Weighted clusters for the spin-1/2 ring-exchange model on an eight-coordinated tetragonal net, J = (1, 1, 0.5), K = 0.05

Spins 1/2 sit on an infinite eight-coordinated tetragonal net. Its 3D cell has four sites (A1 to A4), and A2(−1,0,0) is A2 shifted by (−1,0,0) cells. Each cell's 16 bonds form three symmetry classes:
class 1, J₁ = 1: A1–A2, A1–A2(−1,0,0), A3–A4(0,1,−1), A3–A4(1,1,−1) (making chains)
class 2, J₂ = 1: A1–A3, A1–A4(0,0,−1), A2–A3(0,0,1), A2–A4 (making squares)
class 3, J₃ = 0.5: A1–A3(0,−1,0), A1–A3(−1,−1,0), A1–A4, A1–A4(−1,0,0), A2–A3, A2–A3(1,0,0), A2–A4(0,1,0), A2–A4(1,1,0) (making one-dimensional strands)
H = Σ J Sᵢ·Sⱼ + K Σ R counts each bond once, with K = 0.05 and ħ = 1. Each cell has a term R on the rings A1–A3(−1,−1,0)–A2(−2,−1,0)–A4(−1,0,0), A1–A3(−1,−1,0)–A2(−1,−1,0)–A4, A1–A3(0,−1,0)–A2(−1,−1,0)–A4(−1,0,0) and A1–A3(0,−1,0)–A2(0,−1,0)–A4. It is the cyclic permutation of the four spins plus its inverse. Bound the ground-state energy per site, e.

Bounds are rounded outwards (lower ones down, upper ones up). Unless stated otherwise, gaps and percentages come from the printed numbers.

Let c₁, c₂, c₃ be the means of ⟨S·S⟩ over each class and r that of ⟨R⟩ over the rings. Then e = c₁ + c₂ + c₃ + 0.05 r. One bond has S·S = −3/4, 1/4 at total spin 0, 1, with levels −0.75, 0.25 in classes 1 and 2; −0.375, 0.125 in class 3. R lies between −2 and 2. Term by term, e ≥ −2 × 0.75 − 2 × 0.375 − 0.1 = −2.3500.

Any state bounds e from above. These repeat a unit along the given cell vectors, perhaps with commuting or disjoint gates on top, so that interval arithmetic can evaluate them on the infinite lattice.
optimized unit | repeated by | e ≤
16 unentangled spins | (1,2,0) (1,0,0) (1,0,−2) | −0.3785
one 16-site cluster | (1,2,0) (1,0,0) (1,0,−2) | −0.4723
one 16-site cluster joined by four 4-site gates | (1,2,0) (1,0,0) (1,0,−2) | −0.5015

For Anderson's cluster bound, spread one cell's total couplings, 4 for c₁, 4 for c₂, 4 for c₃ and 0.2 for r, over the matching terms in a cluster, to make an operator W. Averaged over its symmetry copies, ⟨W⟩ = 4e in the ground state, so e ≥ λ/4 for its lowest eigenvalue λ. The weights can be tuned, and other terms added with weights that cancel over equivalent places, since neither changes that average. These are five of 37 clusters tried with tuned weights, each the best trade-off of bound and simplicity in its size range, except III, picked as a weaker contrast:
I, a square with four of its 18 neighbours: A1, A2, A1(1,0,0), A3(0,−1,0), A4, A3(0,0,1), A2(0,−1,0), A2(−1,−1,0)
II, A1 with its eight neighbours and one further site: A1, A4(0,0,−1), A3, A2, A2(−1,0,0), A4, A4(−1,0,0), A2(−1,−1,0), A3(0,−1,0), A3(−1,−1,0)
III, a class-3 square with eight of its 16 neighbours: A1, A4, A2(−1,−1,0), A3(0,−1,0), A1(1,0,0), A2(0,−1,0), A4(−1,0,0), A3(−1,−1,0), A2, A1(0,−1,0), A4(0,0,−1), A3(−1,−1,1)
IV, a class-2 bond with ten of its twelve neighbours and one further site: A1, A3, A4(0,0,−1), A2(0,0,−1), A2, A2(−1,0,0), A4(0,1,0), A1(0,1,0), A1(1,1,0), A4(0,1,−1), A4(1,1,−1), A3(0,−1,0), A3(−1,−1,0)
V, a class-2 bond with ten of its twelve neighbours and two further sites: A1, A3, A4(0,0,−1), A2(0,0,−1), A2, A2(−1,0,0), A4(0,1,0), A1(0,1,0), A1(1,1,0), A4(0,1,−1), A4(1,1,−1), A2(0,1,0), A3(0,−1,0), A3(−1,−1,0)

The table has certified lower bounds on e, with the number of free weights in brackets. The gap is from a row's best bound to the best trial state's energy, relative to 0.5140, that state's depth below the infinite-temperature energy 0.0125.
cluster | sites | bonds by class | equal weights | tuned weights | added pair terms | added four-site terms | gap | seconds
I | 8 | 2+2+8 | −0.9576 | −0.7560 (4) | −0.7517 (6) | −0.7496 (15) | 48% | 0.3
II | 10 | 4+4+10 | −0.9583 | −0.6424 (7) | −0.6397 (12) | −0.6309 (35) | 25% | 1
III | 12 | 8+4+12 | −0.8445 | −0.7463 (3) | −0.7454 (5) | −0.7445 (53) | 47% | 3
IV | 13 | 6+6+12 | −0.8557 | −0.6336 (11) | −0.6302 (24) | not run | 25% | 4
V | 14 | 8+7+12 | −0.7877 | −0.6326 (13) | −0.6276 (29) | not run | 25% | 7
On V, tuned weights close 54% of the gap from −0.7877 and added pair terms 1.7%. The 10 sites of II beat the 12 of III by 0.1136.

Number the sites of V from 1 to 14. Each row's terms share its weight evenly.
for | terms | equal weight | mean in a ground state of that W | tuned weight
c₁ | 1–5, 1–6 | 1 | −0.439 | 1.282
c₁ | 2–10, 2–11 | 1 | −0.206 | 2.353
c₁ | 3–13, 3–14 | 1 | −0.394 | 0.292
c₁ | 8–12, 9–12 | 1 | −0.307 | 0.073
c₂ | 1–2 | 4/7 | 0.092 | 1.634
c₂ | 1–3 | 4/7 | 0.046 | 0.483
c₂ | 2–4 | 4/7 | −0.313 | 1.185
c₂ | 3–4 | 4/7 | −0.399 | 0.054
c₂ | 7–12 | 4/7 | −0.307 | 0.057
c₂ | 8–10, 9–11 | 8/7 | −0.584 | 0.587
c₃ | 1–13, 1–14 | 2/3 | −0.203 | 0.466
c₃ | 2–5, 2–6 | 2/3 | −0.209 | 1.61
c₃ | 2–8, 2–9 | 2/3 | 0.062 | 1.159
c₃ | 4–10, 4–11 | 2/3 | −0.039 | 0.726
c₃ | 5–7, 6–7 | 2/3 | −0.380 | −0.001
c₃ | 7–8, 7–9 | 2/3 | 0.016 | 0.04
r | 8–2–5–7, 9–2–6–7 | 0.2 | −0.656 | 0.2
Equal weights let c₂ be −0.584 on 8–10 but 0.092 on the equivalent 1–2. Tuning gives these two terms the weights 0.29 and 1.6, and both means become −0.233 in a mixture of the tuned W's lowest states. For total Sᶻ = 0, 1, 2, 3, 4, W's lowest levels are −2.5303, −2.5302, −2.5275, −2.4861, −2.4076, and no other sector goes below the least of them. With these rounded weights, interval Cholesky factorization proves W ≥ −2.5303, so e ≥ −0.6326.

That optimum still tells apart operators that the lattice makes equivalent. Added terms equalize the sets (a), (b) and (c) in turn, each the best of up to four tried, using eight of the 16 further free weights.
set | added terms | mean just before its turn | weight
(a) | S·S on 1–10, 1–11 | 0.066 | 0.096
(a) | S·S on 3–5, 3–6 | 0.079 | −0.021
(a) | S·S on 4–13, 4–14 | −0.031 | 0.002
(a) | S·S on 10–12, 11–12 | −0.048 | −0.077
(b) | S·S on 5–6 | 0.236 | 0.175
(b) | S·S on 8–9 | 0.210 | −0.414
(b) | S·S on 10–11 | 0.221 | 0.203
(b) | S·S on 13–14 | 0.250 | 0.036
(c) | S·S on 2–13, 2–14 | 0.017 | 0.087
(c) | S·S on 3–10, 3–11 | −0.028 | −0.042
(c) | S·S on 4–5, 4–6 | −0.035 | −0.045
The 17 earlier weights are now 1.218, 2.393, 0.3, 0.089, 1.675, 0.461, 1.14, 0.064, 0.082, 0.578, 0.482, 1.588, 1.208, 0.682, −0.015, 0.055, 0.2. With this rounding, W ≥ −2.5167, so e ≥ −0.6292, a gain of 0.0034. With unrounded weights, the three steps bring 49%, 37% and 14% of the gain. The table's −0.6276 comes from a separate certificate, with all 29 free weights tuned to seven decimals.

The best lower bound is the table's entry for V with added pair terms, whose certificate isn't printed. So −0.6276 ≤ e ≤ −0.5015, which is 0.1230 to 0.2491 below the unentangled state's −0.3785. Diagonalizing 20 sites with periods (3,1,−1) (1,0,1) (0,1,1) gives an uncertified −0.5123.
uncertified mean | optimum of cluster V | best trial state | difference × coefficient in e
c₁ | −0.2773 | −0.2006 | 0.0767
c₂ | −0.2260 | −0.2814 | −0.0554
c₃ | −0.0947 | −0.0061 | 0.0886
r | −0.5916 | −0.2685 | 0.0162
The last column adds up to 0.1261, which is cluster V's gap.

Retuning cluster IV, without added terms, at other values of K gives these bounds, beside its uncertified means:
K | e ≥ | c₁ | c₂ | c₃ | r
−0.55 | −1.5396 | −0.31 | −0.31 | 0.15 | 1.95
−0.35 | −1.1543 | −0.32 | −0.31 | 0.14 | 1.90
−0.15 | −0.7869 | −0.30 | −0.31 | 0.09 | 1.73
0.25 | −0.8605 | −0.12 | −0.15 | −0.20 | −1.58
0.45 | −1.2130 | −0.06 | −0.08 | −0.24 | −1.86
0.85 | −1.9838 | −0.03 | −0.04 | −0.25 | −1.96
Used as a trial state at another K, the original ground state has energy e + (r)(K − 0.05), which can't be below that row's bound. Since e ≤ −0.5015, K = 0.45 gives r ≥ (−1.2130 + 0.5015)/0.4 ≥ −1.779 and K = −0.15 gives r ≤ (−0.7869 + 0.5015)/(−0.2) ≤ 1.427.